Bounds on the lowest ²A₂″ and ⁴E″ levels of H₆³⁺ (centred trigonal bipyramid, R = 3 bohr)

Three electrons move in the continuum around fixed nuclei: H(2) and H(3) are the poles of a trigonal bipyramid and H(4), H(5) and H(6) its equator, all at a distance R from H(1) at its centre, where R = 3. In atomic units Ĥ = h₁ + h₂ + h₃ + 1/r₁₂ + 1/r₁₃ + 1/r₂₃, with h = −∇²/2 − 1/r_H(1) − 1/r_H(2) − 1/r_H(3) − 1/r_H(4) − 1/r_H(5) − 1/r_H(6). Energies omit the nuclear repulsion, 5·1/3 + 6·1/4.243 + 3·1/5.196 + 1/6 ≈ 3.825. The point group is D3h, with H(1) at (0, 0, 0), H(2) at (0, 0, 3.00) and H(4) at (3.00, 0, 0) and the others placed by symmetry. In each of the sectors ²A₂″ (transforming like z) and ⁴E″ (transforming like xz), the levels are E₀ ≤ E₁ ≤ …, with each multiplet counted once. Enclose E₀.

Bounds are rounded outwards (lower ones and ρ down, upper ones up). Percentage gaps come from the printed numbers.

The simplest bound unites the centres. With the hydrogen-like g_A = −∇²/2 − 6/r_A, h = (1/6)g_H(1) + (1/6)g_H(2) + (1/6)g_H(3) + (1/6)g_H(4) + (1/6)g_H(5) + (1/6)g_H(6), so dropping the repulsion and filling each g's shells gives at least −40.5 for doublets (1s² 2s) and −27 for quartets (1s 2s 2p). The states of h below −0.705 are counted by the eigenvalues above 1 of its Birman–Schwinger kernel. Expanding that in 1710 Sturmians, with a bound on the rest, shows that eigenvalue number 33 is at most 0.985, so there are only 32: 7×a₁′ + 4×a₂″ + 6×e′ + 4×e″ + a₂′. Gaussian orbitals |i⟩ approximate those, and e′ + a₁′ + a₂″ more allow for correlation. Bounds on their residuals prove h ≥ Σ eᵢ|i⟩⟨i| − 0.705(1 − P), where P projects on all 36. These are the main ones used below, with their radius about the centre of charge, their mean inverse distance from each kind of centre (which shows where they sit) and their e:

orbital | √⟨r²⟩ | ⟨1/r_H(1)⟩ | ⟨1/r_H(2)⟩ | ⟨1/r_H(4)⟩ | e
1a₁′ | 1.69 | 1.00 | 0.34 | 0.34 | −2.1752
1a₂″ | 2.87 | 0.41 | 0.57 | 0.26 | −1.7642
1e′ | 2.90 | 0.40 | 0.26 | 0.47 | −1.7277
2a₁′ | 3.13 | 0.43 | 0.63 | 0.25 | −1.6224
3a₁′ | 3.1 | 0.53 | 0.25 | 0.48 | −1.5872
2e′ | 3.1 | 0.40 | 0.27 | 0.35 | −1.3037
1e″ | 3.4 | 0.33 | 0.30 | 0.27 | −1.2138
2a₂″ | 3.2 | 0.41 | 0.46 | 0.27 | −1.1795

Without repulsion a configuration has its bare energy, the sum of its e. Bazley's projection restores part of the repulsion: by Cauchy–Schwarz, 1/r₁₂ is at least the operator that is (Q r₁₂ Q)⁻¹ on a set Q of orbital pairs and 0 elsewhere. One use of it is to split Ĥ into pairs, as half the sum of hᵢ + hⱼ + 2/rᵢⱼ. Each term is then above −3.351 (³A₂″) as a triplet and −3.482 (¹A₁′) as a singlet. That gives (3/4)(−3.351 − 3.482) ≥ −5.125 for doublets, which have on average 3/2 pairs of each kind, and (3/2)(−3.351) ≥ −5.027 for quartets, whose three pairs are all triplets. With the three projected repulsions kept together, a state with an electron outside P is only known to lie above the other two electrons' bound plus that electron's −0.705. That is a ceiling on the bounds, at −3.856 − 0.705 = −4.561 for doublets and −3.631 − 0.705 = −4.336 for quartets. With all pairs in Q, the sectors with the lowest bounds are:

sector | lowest configuration | bare | configurations | E₀ ≥
²A₂″ | (1a₁′)² 1a₂″ | −2.1752 − 2.1752 − 1.7642 = −6.1146 | 1410 | −5.011
²E′ | (1a₁′)² 1e′ | −2.1752 − 2.1752 − 1.7277 = −6.0781 | 2646 | −4.980
²A₁′ | (1a₁′)² 2a₁′ | −2.1752 − 2.1752 − 1.6224 = −5.9728 | 1465 | −4.903
²E″ | 1a₁′ 1a₂″ 1e′ | −2.1752 − 1.7642 − 1.7277 = −5.6671 | 2535 | −4.769
²A₂′ | 1a₁′ (1e′)² | −2.1752 − 1.7277 − 1.7277 = −5.6306 | 1178 | −4.702
⁴E″ | 1a₁′ 1a₂″ 1e′ | −2.1752 − 1.7642 − 1.7277 = −5.6671 | 1190 | −4.799
⁴A₂′ | 1a₁′ (1e′)² | −2.1752 − 1.7277 − 1.7277 = −5.6306 | 586 | −4.793
⁴A₂″ | 1a₁′ 1a₂″ 2a₁′ | −2.1752 − 1.7642 − 1.6224 = −5.5618 | 625 | −4.738
⁴E′ | 1a₁′ 1e′ 2a₁′ | −2.1752 − 1.7277 − 1.6224 = −5.5253 | 1186 | −4.677
⁴A₁′ | 1a₁′ 2a₁′ 3a₁′ | −2.1752 − 1.6224 − 1.5872 = −5.3848 | 607 | −4.526

The next bare energies in ²A₂″ are 1a₁′ 1a₂″ 2a₁′ at −5.5618, (1a₁′)² 2a₂″ at −5.5299 and 1a₁′ 1a₂″ 3a₁′ at −5.5266. The next bare energies in ⁴E″ are 1a₁′ 1a₂″ 2e′ at −5.2431, 1a₁′ 1e′ 1e″ at −5.1167 and 1a₂″ 1e′ 2a₁′ at −5.1143. With Q limited to pairs of the lowest orbitals (37 s in all), the ceiling and the first two levels' bounds are:

orbitals | ²A₂″ ceiling | E₀ ≥ | E₁ ≥ | ⁴E″ ceiling | E₀ ≥ | E₁ ≥
2 | −4.608 | −5.270 | −5.235 | −4.608 | −5.376 | −5.117
4 | −4.584 | −5.270 | −5.235 | −4.503 | −5.012 | −4.977
5 | −4.581 | −5.229 | −5.168 | −4.468 | −4.977 | −4.946
8 | −4.571 | −5.046 | −5.033 | −4.345 | −4.820 | −4.814
13 | −4.568 | −5.022 | −4.883 | −4.340 | −4.807 | −4.625
18 | −4.566 | −5.017 | −4.680 | −4.337 | −4.804 | −4.497
32 | −4.564 | −5.013 | −4.674 | −4.336 | −4.800 | −4.391
34 | −4.563 | −5.012 | −4.674 | −4.336 | −4.800 | −4.391
36 | −4.561 | −5.011 | −4.674 | −4.336 | −4.799 | −4.390

For a normalized ψ of K symmetrized correlated Gaussians, λ = ⟨Ĥ⟩ is an upper bound and r = (Ĥ − λ)ψ is the residual. If λ < ρ ≤ E₁, then (Ĥ − E₀)(Ĥ − ρ) ≥ 0, which gives Temple's E₀ ≥ λ − ‖r‖²/(ρ − λ). Even with half its kinetic energy, h is certified to stay above −3.1. So with T the electrons' kinetic energy and any s > 0, Ĥ + c ≥ (T + s)/2 for c = 9.3 + s/2. Dividing the product by Ĥ + c discounts the residual's short wavelengths, and gives the weighted bound E₀ ≥ λ − μ(ρ + c)/(ρ − λ) for a certified μ ≥ 2⟨r|(T + s)⁻¹|r⟩. Both norms are rounded up far enough to cover the rounding of λ.

²A₂″ has ρ = −4.674, s = 2 and c = 10.3:

K | λ | ‖r‖² | μ | Temple's bound | weighted bound | seconds
1 | −4.757 | 0.813 | 0.226 | −14.56 | −20.076 | 0.2
2 | −4.823 | 0.838 | 0.179 | −10.45 | −11.582 | 0.5
4 | −4.908 | 0.812 | 0.104 | −8.38 | −7.409 | 1.3
8 | −4.949 | 0.651 | 0.0511 | −7.32 | −5.995 | 3.1
16 | −4.970 | 0.461 | 0.0212 | −6.53 | −5.373 | 8.8
32 | −4.978 | 0.303 | 0.00846 | −5.975 | −5.135 | 31
64 | −4.9819 | 0.174 | 0.00302 | −5.548 | −5.0371 | 110

In the last row ρ − λ = 0.3079, so the weighted bound subtracts 0.00302·5.626/0.3079 ≤ 0.0552.

⁴E″ has ρ = −4.39, s = 2 and c = 10.3:

K | λ | ‖r‖² | μ | Temple's bound | weighted bound | seconds
1 | −4.569 | 0.817 | 0.218 | −9.14 | −11.767 | 0.2
2 | −4.629 | 0.804 | 0.164 | −8.00 | −8.685 | 0.3
4 | −4.721 | 0.799 | 0.0807 | −7.14 | −6.162 | 0.8
8 | −4.753 | 0.637 | 0.0439 | −6.51 | −5.468 | 2.4
16 | −4.770 | 0.449 | 0.0186 | −5.96 | −5.060 | 8.3
32 | −4.779 | 0.319 | 0.00696 | −5.600 | −4.885 | 33
64 | −4.7817 | 0.164 | 0.00231 | −5.201 | −4.8166 | 120

In the last row ρ − λ = 0.3917, so the weighted bound subtracts 0.00231·5.91/0.3917 ≤ 0.0349.

Here are the lower bounds together. In brackets is each one's gap to the best upper bound, relative to the ionization energy (the ion's ground energy, from a separate trial function, less this level's upper bound: −3.837 + 4.981 = 1.144 for ²A₂″) and the mean electron repulsion (0.813 for ⁴E″).

method | ²A₂″ | ⁴E″
united centres | −40.5 (3105%) | −27 (2733%)
bare | −6.1146 (99%) | −5.6671 (109%)
pairs | −5.125 (13%) | −5.027 (30%)
Bazley, 36 orbitals | −5.011 (2.5%) | −4.799 (2.1%)
Temple | −5.548 (49%) | −5.201 (52%)
weighted | −5.0371 (4.8%) | −4.8166 (4.3%)
E₀ ∈ | [−5.011, −4.9819] | [−4.799, −4.7817]

⁴E″ − ²A₂″ is in [0.1829, 0.2293], and the first row whose bound on ⁴E″ proves that order is "Bazley, 36 orbitals". Adding at least 3.824 for the centres puts ²A₂″ above −1.187, at least 0.313 above separated ground-state H + H + H + H⁺ + H⁺ + H⁺ (−1/2 − 1/2 − 1/2 = −1.5). Adding at least 3.824 for the centres puts ⁴E″ above −0.975, at least 0.525 above separated ground-state H + H + H + H⁺ + H⁺ + H⁺. The lowest doublet is ²A₂″, as the same methods give ²E′ ≥ −4.980, ²A₁′ ≥ −4.903, ²E″ ≥ −4.769 and at least −4.702 in every other sector. With only ⁴A₂′ ≥ −4.793 from Bazley's projection, this does not prove ⁴E″ to be the lowest quartet. The last trial functions have these means, which are not bounds (Σ runs over the electrons or their pairs, and equivalent centres are averaged):

state | kinetic energy | r₁₂ | Σ1/rᵢⱼ | Σ1/r_H(1) | Σ1/r_H(2) | Σ1/r_H(4)
²A₂″ | 1.298 | 3.77 | 0.953 | 1.799 | 1.302 | 0.943
⁴E″ | 1.515 | 4.10 | 0.813 | 1.535 | 1.193 | 1.063